Ising model on the strained kagome lattice, with J₁, J₂ and Y

The infinite strained kagome lattice has sites (1,−1), (1,1) of type A and (2,0) of type B, repeated with periods (4,0) and (2,2), with metric R² = x² + 4y². Each site has a spin σ = ±1, and H = Σ J σᵢσⱼ + Σ Y σᵢσⱼσₖσₗ, counting each pair once, with couplings labelled by symmetry class. Y acts on every image of the 4-site cluster (2,0), (−1,1), (1,1), (3,1) (4/3 per site).

class | R² | example | pairs per site
1 | 4 | (−1,1) to (1,1), A–A | 2/3
2 | 5 | (1,1) to (2,0), A–B | 4/3

Bound the ground-state energy per site, E₀, for (J₁, J₂, Y) = (2, 1, −1), (4, −2, 1) and (5, 2, 1).

With spatial averages C = ⟨σᵢσⱼ⟩ and U = ⟨σᵢσⱼσₖσₗ⟩, the energy per site is E = (2/3)J₁C₁ + (4/3)J₂C₂ + (4/3)YU. An inequality that holds in every state of a small cluster can be averaged over all the cluster's symmetry images. That makes it a linear constraint on these moments in any configuration, periodic or not. Below, a, b, c, … are the values on a cluster's sites, in order, and brackets give the classes of their pairs. Each step adds a constraint that the last optimum violates, and minimizes E again. The steps were picked from a wider search, with the final certificate known.

For (2, 1, −1), E = (4/3)C₁ + (4/3)C₂ − (4/3)U. Term by term, E ≥ −4 at the moments (C₁, C₂, U) = (−1, −1, 1).
On the triangle a (−1,1), b (1,1), c (0,2) [ab in class 1; ac, bc in 2], ⟨(a+b+c)²⟩ = 3 + 2C₁ + 4C₂ ≥ 1, as the sum is odd, so L₁ = 1 + C₁ + 2C₂ ≥ 0. It was −2 at the last optimum; now linear programming gives E ≥ −8/3 at (−1, 0, 1).
On the 4-site cluster a (2,0), b (−1,1), c (1,1), d (3,1), add these lines, whose means follow the arrows:
  bc → C₁
  −ad → −C₂
  −abcd → −U
Over 2⁴ states the least sum is −1, so L₂ = 1 + C₁ − C₂ − U ≥ 0. It was −1; now E ≥ −20/9 at (−1/3, −1/3, 1).
The certificate is E + 20/9 = (8/9)L₁ + (4/9)L₂ + (8/9)(1 − U), in which no term is negative. From above, a search of periodic cells suggests σ = +1 only where x ≡ 1, 3 mod 6 (9-site cell). Per cell 4 of 6 and 8 of 12 pairs are antiparallel, which matches the optimum, so E₀ = −20/9.
Relative to the ordering energy (a uniformly random configuration’s energy minus this one’s), 20/9, the gap went 80%, 20%, 0, and dropping one constraint reopens it to 80% (L₁) or 20% (L₂). For general couplings the multipliers are (2J₁ + 4J₂)/9 on L₁, (4J₁ − 4J₂)/9 on L₂ and (4J₂ − 4J₁ − 12Y)/9 on (1 − U). Varying Y alone, the proof holds for Y ≤ −1/3. Above −1/3 the structure is beaten by σ = −1 only where x − y ≡ 0 mod 4 (3-site cell), with moments (−1, 0, 0).

For (4, −2, 1), E = (8/3)C₁ − (8/3)C₂ + (4/3)U. With L₁ and L₂, E ≥ −20/3 at (−1, 1, −1).
On the sites of L₁, (a+b−c)² ≥ 1 gives L₃ = 1 + C₁ − 2C₂ ≥ 0. It was −2; now E ≥ −4 at (−1, 0, −1).
On the sites of L₂, add:
  bc → C₁
  ad → C₂
  abcd → U
Over 2⁴ states the least sum is −1, so L₄ = 1 + C₁ + C₂ + U ≥ 0. It was −1; now E ≥ −28/9 at (−1/3, 1/3, −1).
The certificate is E + 28/9 = (16/9)L₃ + (8/9)L₄ + (4/9)(1 + U). Take σ = −1 only where x ≡ 1 mod 6 (9-site cell). Per cell 4 of 6 and 4 of 12 pairs are antiparallel, which matches the optimum, so E₀ = −28/9.
Relative to the ordering energy, 28/9, the gap went 114%, 29%, 0, and dropping one constraint reopens it to 114% (L₃) or 29% (L₄). As C₁ = −1/3 + (1/3)L₃ + (2/3)L₄ − (2/3)(1 + U), any configuration within ε of E₀ has −1/3 − (3/2)ε ≤ C₁ ≤ −1/3 + (3/4)ε.

For (5, 2, 1), E = (10/3)C₁ + (8/3)C₂ + (4/3)U. With L₁ to L₄, E ≥ −10/3 at (−1, 0, 0).
The certificate is E + 10/3 = (2/3)L₁ + (4/3)L₄ + (4/3)(1 + C₁). Take σ = −1 only where x − y ≡ 0 mod 4 (3-site cell). Per cell 2 of 2 and 2 of 4 pairs are antiparallel, which matches the optimum, so E₀ = −10/3.
Relative to the ordering energy, 10/3, dropping one constraint reopens the gap to 40% (L₁) or 40% (L₄). In this structure (0,2) and its periodic copies can each change at no cost, and no two share a term, so the residual entropy is at least (1/3) ln 2 per site.

The searches whose results were kept took 0.4 s.